Gap of a valence-bond solid of spins 3, 5/2 and 7/2

An infinite chain repeats the sites A, B, C, of spins 3, 5/2, 7/2. H = Σhᵢ has P(9/2) + 2P(11/2) on AB, P(4) + 2P(5) + 3P(6) on BC and P(7/2) + 2P(9/2) + 3P(11/2) + 4P(13/2) on CA, where P(J) projects two neighbours on total spin J. Bound the bulk gap Δ.

All bounds are rounded outwards (lower ones down, upper ones up). The percentage width comes from the printed bounds, as does the percentage after “at least”, which is rounded down.

The ground state Ω has n = 2, 3, 4 spin-½ singlets on AB, BC, CA, which caps J at 7/2, 3, 5/2, and is unique by the AKLT argument. With x = Sᵢ·Sᵢ₊₁:
AB: J = 1/2, 3/2, 5/2, 7/2, 9/2, 11/2 has x = −10, −17/2, −6, −5/2, 2, 15/2, so h = −(x + 10)(2x + 17)(x + 6)(2x + 5)(38x − 351)/4989600
BC: J = 1, 2, 3, 4, 5, 6 has x = −45/4, −37/4, −25/4, −9/4, 11/4, 35/4
CA: J = 1/2, 3/2, 5/2, 7/2, 9/2, 11/2, 13/2 has x = −27/2, −12, −19/2, −6, −3/2, 4, 21/2

Upper bounds. The single mode ΣuᵢSᵢᶻΩ is orthogonal to Ω. Sᵢᶻ raises a bond's total spin J by at most 1, so the bond costs K|uᵢ − uᵢ₊₁|², with K the product of the top J's probability, the mean squared matrix element and the first penalty. Correlations are ⟨SᵢᶻSⱼᶻ⟩ = (Sᵢ+1)(Sⱼ+1)/3 times −n/(n+2) for each bond between.
bond | J: probability | squared element | K | −n/(n+2)
AB | 1/2: 1/5, 3/2: 8/25, 5/2: 54/175, 7/2: 6/35 | 7/2 → 9/2: 55/54 | 11/63 | −1/2
BC | 1: 2/5, 2: 2/5, 3: 1/5 | 3 → 4: 165/112 | 33/112 | −3/5
CA | 1/2: 5/14, 3/2: 3/7, 5/2: 3/14 | 5/2 → 7/2: 44/21 | 22/49 | −2/3
For uᵢ = (−1)ⁱ a cell has energy 6479/1764 and squared norm 115/2, so Δ ≤ 0.0639. Multiplying uᵢ by 3, 4, 2 on A, B, C changes these to 53603/1764 and 2909/6, so Δ ≤ 0.0627. Optimizing a plane wave that alters Ω's matrix-product tensors on 1, 2 sites (35, 211 parameters, 0.2 s) gives Δ ≤ 0.0627, 0.0408 at a phase per cell of π. On 1 site, waves with Sᶻ = 0, 1, 2 give 0.0627, 0.0627, 0.179.

On three sites the penalized spins of the two bonds overlap by 6j symbols. The lowest sectors of h₁ + h₂ with several states in which both bonds can be penalized:
sites | total spin | bond spins | overlaps | least nonzero level
ABC | 3 | 9/2,11/2 × 4,5,6 | [[74√3/231,43√22/924,√910/924], [√195/77,√1430/924,√14/924]] | 0.3917
ABC | 4 | 9/2,11/2 × 4,5,6 | [[6√65/77,109√110/2772,5√70/396], [5√273/231,5√462/924,√6/132]] | 0.1770
ABC | 5 | 9/2,11/2 × 4,5,6 | [[29√210/924,√385/33,5√10/66], [5√6/22,5√11/66,√14/66]] | 0.04495
ABC | 6 | 9/2,11/2 × 4,5,6 | [[−√6/132,3√22/22,√210/33], [2√15/11,2√55/33,√21/33]] | 26136E⁴ − 235224E³ + 723639E² − 855753E + 281974 = 0, E = 0.5254
BCA | 1 | 4 × 7/2 | [[√5/7]] | 49E² − 98E + 44 = 0, E = (7 − √5)/7
BCA | 2 | 4,5 × 7/2,9/2 | [[17√15/105,√30/21], [8√10/105,√5/42]] | 0.2941
BCA | 3 | 4,5,6 × 7/2,9/2,11/2 | [[13√330/462,74√3/231,√195/77], [5√5/21,43√22/924,√1430/924], [√1001/231,√910/924,√14/924]] | 0.05937
BCA | 4 | 4,5,6 × 7/2,9/2,11/2,13/2 | [[−43√30/2310,179√15/1155,17√105/385,√42/66], [47√2145/3465,101√4290/13860,167√30030/180180,√3003/2574], [√1365/99,√2730/396,7√390/5148,√39/2574]] | 0.4555
CAB | 2 | 7/2,9/2 × 9/2,11/2 | [[47√22/462,√(8/693)], [10√11/231,√77/462]] | 67914E⁴ − 407484E³ + 862953E² − 739816E + 200981 = 0, E = 0.5008
CAB | 3 | 7/2,9/2,11/2 × 9/2,11/2 | [[2√110/33,4√286/231], [85/231,5√65/462], [5√65/462,1/77]] | 0.2214
CAB | 4 | 7/2,9/2,11/2,13/2 × 9/2,11/2 | [[38√78/693,4√910/231], [65√39/693,5√455/462], [277√273/18018,√65/143], [√2730/1287,√26/858]] | 0.05180
CAB | 5 | 7/2,9/2,11/2,13/2 × 9/2,11/2 | [[−√182/462,2√130/33], [20/33,5√35/66], [31√182/858,2√130/143], [√390/143,√546/858]] | 0.5178
Over all sectors, listed or not, the nonzero levels are at least 0.0449 on ABC; 0.0593 on BCA; 0.0518 on CAB. As H² ≥ Σ(hᵢ + hᵢ₊₁)² − Σhᵢ², and h² is at most its largest weight times h, H² ≥ γH holds with γ, set by CA, equal to 0.0593 + 0.0518 − 4, which is not positive.

Lower bounds. Let εₘ be the least nonzero level of m consecutive terms with open ends. Terms more than 1 apart commute, so their products are ≥ 0, and ‖h‖ ≤ 4. Squaring the block and adding its translates, as Knabe did, then gives Δ ≥ (mεₘ − 4)/(m − 1), which no length below makes positive. More flexibly, a semidefinite program makes Σᵢⱼhᵢhⱼ/(m − |i − j|) − γΣhᵢ/m + Y⊗1 − 1⊗Y ≥ 0 on the block, where Y acts on the excited states of m − 1 terms, within each total spin. Over all translates Y cancels and only distant products are missing, so H² ≥ γH and Δ ≥ γ.
m | largest matrix | εₘ ≥ | its total spin and sites | unknowns in Y | γ | seconds
2 | 6 | 0.0449 | 5, ABC | 9 | fails (≈ −1.2) | 0.1
3 | 34 | 0.0436 | 3/2, CABC | 252 | fails (≈ −0.12) | 0.8
4 | 198 | 0.0436 | 9/2, ABCAB | 8119 | 0.0265 | 105

What mattered at m = 4. Each version of that inequality is limited by a worst block state (uncertified), whose products at distance 0, 1, … add up to about the best γ, in units of its energy. With Y = 0 it has 15, 30, 35, 20% of its energy on successive terms, whereas Y forces equal shares, on average over where the block starts.
version | % of its energy in the leading parts of h | products by distance | γ
Y = 0 | CA(7/2): 28, BC(4): 28, AB(9/2): 26, CA(9/2): 7, the rest: 11 | 1.183, −1.638, 0.210, 0.004 | none
no products beyond distance 1 | AB(9/2): 25, BC(4): 24, CA(7/2): 23, CA(9/2): 10, the rest: 18 | 1.291, −1.703 | none
full | CA(7/2): 29, BC(4): 29, AB(9/2): 28, CA(9/2): 5, the rest: 9 | 1.1443, −1.3429, 0.2212, 0.0038 | 0.0265

So 0.0265 ≤ Δ ≤ 0.0408, a width of 35% of the upper bound. The bound from the best explicit u above is too high by at least 53%.